Lattice gas on the garnet lattice, with V₁, V₂, V₃, V₄ and V₄′

The infinite garnet lattice has sites (0,2,−3), (−1,0,−2), (3,0,−2), (0,−2,−1), (2,−3,0), (−2,−1,0), (2,1,0), (−2,3,0), (0,2,1), (−3,0,2), (1,0,2), (0,−2,3), repeated with periods (4,4,4), (4,−4,4) and (−4,4,4), with metric R² = x² + y² + z². Each site has an occupation n = 0 or 1, and H = Σ V nᵢnⱼ, counting each pair once, with couplings labelled by symmetry class.

class | R² | example | pairs per site
1 | 6 | (2,1,0) to (0,2,1) | 2
2 | 14 | (−2,−1,0) to (0,2,1) | 4
3 | 16 | (2,−3,0) to (2,1,0) | 1
4 | 20 | (−2,−1,0) to (2,1,0), ends share no class-1 neighbours | 2
4′ | 20 | (2,1,0) to (−2,3,0), ends share 1 class-1 neighbour | 2

Bound the least energy per site E₀ at each density θ from 0 to 1/2, for (V₁, V₂, V₃, V₄, V₄′) = (5, 1, 2, 1, −1), (3, 1, −1, 1, 2) and (20, 8, −11, 9, −7).

With spatial averages θ = ⟨n⟩ and P = ⟨nᵢnⱼ⟩, the energy per site is E = 2V₁P₁ + 4V₂P₂ + V₃P₃ + 2V₄P₄ + 2V₄′P₄′. An inequality that holds in every state of a small cluster can be averaged over all the cluster's symmetry images. That makes it a linear constraint on these moments in any configuration, periodic or not. Below, a, b, c, … are the values on a cluster's sites, in order, and brackets give the classes of their pairs. Coexisting domains of two structures attain the chord between their points (θ, E). Kanamori's method proves a chord to be E₀ by writing E minus the chord as a sum of nonnegative terms.

For (5, 1, 2, 1, −1), E = 10P₁ + 4P₂ + 2P₃ + 2P₄ − 2P₄′. A search of periodic cells suggests these structures, with moments (θ, P₁, P₂, P₃, P₄, P₄′):
I: the empty lattice; (0, 0, 0, 0, 0, 0); E = 0
II: particles only at (3,0,−2), (1,0,2), with periods (4,4,4), (4,−4,4), (−4,4,4) (12-site cell, space group I4₁22); (1/6, 0, 0, 0, 0, 1/6); E = −1/3
III: particles only where 2x + y + z ≡ 1, 3 mod 8 (12-site cell, space group I-42d); (1/3, 0, 1/6, 0, 0, 1/3); E = 0
IV: particles only at (3,0,−2), (0,−2,−1), (2,1,0), (−2,3,0), (1,0,2), (0,2,5), with periods (4,4,4), (4,−4,4), (−4,4,4) (12-site cell, space group I4₁22); (1/2, 1/6, 1/3, 0, 0, 1/2); E = 2

On the triangle a (−2,−1,0), b (2,1,0), c (−2,3,0) [ac in class 3; ab in 4; bc in 4′], the integer N = a−b+c has ⟨N⟩ = θ and ⟨N²⟩ = 3θ + 2P₃ − 2P₄ − 2P₄′, so N(N−1) ≥ 0 gives L₁ = θ + P₃ − P₄ − P₄′ ≥ 0.
Chord I–II is exact, as E + 2θ = 2L₁ + 10P₁ + 4P₂ + 4P₄ ≥ 0.
On the octahedron a (−1,0,−2), b (0,−2,−1), c (−2,−1,0), d (2,1,0), e (0,2,1), f (1,0,2) [ab, ac, bc, de, df, ef in 1; ad, ae, bd, bf, ce, cf in 2; af, be, cd in 4], N = a+b+c+d+e+f has ⟨N⟩ = 6θ and ⟨N²⟩ = 6θ + 12P₁ + 12P₂ + 6P₄, so (N−1)(N−2) ≥ 0 gives L₂ = 1 − 6θ + 6P₁ + 6P₂ + 3P₄ ≥ 0.
Chord II–III is exact, as E − (2θ − 2/3) = 2L₁ + (2/3)L₂ + 6P₁ + 2P₄ ≥ 0.
On (2,1,0), (0,2,1), (1,0,2) [all pairs in class 1], (a+b+c−1)(a+b+c−2) ≥ 0 gives L₃ = 1 − 3θ + 3P₁ ≥ 0.
On the rectangle a (−1,0,−2), b (−2,−1,0), c (2,1,0), d (1,0,2) [ab, cd in 1; ac, bd in 2; ad, bc in 4], N = a+b+c+d has ⟨N⟩ = 4θ and ⟨N²⟩ = 4θ + 4P₁ + 4P₂ + 4P₄, so (N−1)(N−2) ≥ 0 gives L₄ = 1 − 4θ + 2P₁ + 2P₂ + 2P₄ ≥ 0.
Chord III–IV is exact, as E − (12θ − 4) = 2L₁ + 2L₃ + 2L₄ ≥ 0.

So at chemical potential μ the ground state has θ = 1/6 for −2 < μ < 2 and θ = 1/3 for 2 < μ < 12. A linear program at fixed θ also bounds E₀, starting from the range that the one-site moment leaves each term alone (Fréchet's inequalities). The table gives its bound at the θ of II, III and IV as larger clusters are admitted, and the worst gap there, relative to the 2 by which IV beats a random arrangement with the same θ, which has E = 4.

θ | 1/6 | 1/3 | 1/2 | gap
each term alone (Fréchet) | −1/3 | −2/3 | −1 | 150%
plus L on ≤ 3 sites | −1/3 | −2/3 | 2/3 | 67%
plus L on ≤ 4 sites | −1/3 | 0 | 2 | 0
plus L on ≤ 6 sites | −1/3 | 0 | 2 | 0

For (3, 1, −1, 1, 2), E = 6P₁ + 4P₂ − P₃ + 2P₄ + 4P₄′. The candidates are:
I: θ = 0, E = 0
V: particles only where z ≡ 1 mod 4 (12-site cell, space group I-4c2); (1/6, 0, 0, 1/6, 0, 0); E = −1/6
VI: particles only where y − z ≡ 1 mod 4 (12-site cell, space group Fdd2); (1/3, 1/12, 1/12, 1/3, 0, 0); E = 1/2
VII: particles only where x + y + z ≡ 1 mod 4 (12-site cell, space group R32); (1/2, 1/4, 1/4, 1/2, 0, 0); E = 2

On the sites of L₁, (b+c−a)(b+c−a−1) ≥ 0 gives L₅ = θ − P₃ − P₄ + P₄′ ≥ 0.
Chord I–V is exact, as E + θ = L₅ + 6P₁ + 4P₂ + 3P₄ + 3P₄′ ≥ 0.
On a (3,0,−2), b (2,−3,0), c (2,1,0), d (1,0,2) [ac, cd in 1; ab, bd in 2; bc in 3; ad in 4′], N = a−b+c+d has ⟨N⟩ = 2θ and ⟨N²⟩ = 4θ + 4P₁ − 4P₂ − 2P₃ + 2P₄′, so N(N−1) ≥ 0 gives L₆ = θ + 2P₁ − 2P₂ − P₃ + P₄′ ≥ 0.
Chord V–VI is exact, as E − (4θ − 5/6) = (5/6)L₂ + (1/2)L₅ + (1/2)L₆ + 3P₄′ ≥ 0.
On the sites of L₂, N = a+b+c+d+e+f has ⟨N⟩ = 6θ and ⟨N²⟩ = 6θ + 12P₁ + 12P₂ + 6P₄, so (N−2)(N−3) ≥ 0 gives L₇ = 1 − 4θ + 2P₁ + 2P₂ + P₄ ≥ 0.
Chord VI–VII is exact, as E − (9θ − 5/2) = (1/2)L₅ + (1/2)L₆ + (5/2)L₇ + 3P₄′ ≥ 0.
So θ = 1/6 for −1 < μ < 4 and θ = 1/3 for 4 < μ < 9. At θ = 1/2 the linear program's bound, with Fréchet's inequalities always kept, drops from 2 to 11/6 without L₅, 11/6 without L₆ and 3/2 without L₇. No other single L matters there.

For (20, 8, −11, 9, −7), E = 40P₁ + 32P₂ − 11P₃ + 18P₄ − 14P₄′. The candidates are:
I: θ = 0, E = 0
II: θ = 1/6, E = −7/3
VIII: particles only where x ≡ 1 mod 2 (12-site cell, space group I4₁/acd); (1/3, 0, 0, 1/3, 1/3, 1/3); E = −7/3
IX: particles only at (−1,0,−2), (3,0,−2), (0,2,1), (1,0,2), (5,0,2), (0,−2,3), with periods (4,4,4), (4,−4,4), (−4,4,4) (12-site cell, space group I2₁2₁2₁); (1/2, 1/6, 1/6, 1/3, 1/3, 1/2); E = 22/3

On the sites of L₁, (a+b−c)(a+b−c−1) ≥ 0 gives L₈ = θ − P₃ + P₄ − P₄′ ≥ 0.
Chord I–II is exact, as E + 14θ = 14L₈ + 40P₁ + 32P₂ + 3P₃ + 4P₄ ≥ 0.
Chord II–VIII is exact, as E + 7/3 = (3/2)L₁ + (7/3)L₂ + (25/2)L₈ + 26P₁ + 18P₂ ≥ 0.
On (−2,−1,0), (0,2,1), (1,0,2) [bc in 1; ab, ac in 2], (a+b+c−1)(a+b+c−2) ≥ 0 gives L₉ = 1 − 3θ + P₁ + 2P₂ ≥ 0.
Chord VIII–IX is exact, as E − (58θ − 65/3) = (3/2)L₁ + (17/3)L₃ + 7L₇ + (25/2)L₈ + 9L₉ ≥ 0.
So θ = 1/6 for −14 < μ < 0 and θ = 1/3 for 0 < μ < 58. At θ = 1/3 the linear program's bound drops from −7/3 to −3 without L₈. No other single L matters there.

The searches whose results were kept took 0.03 s, with candidate clusters and inequalities already listed.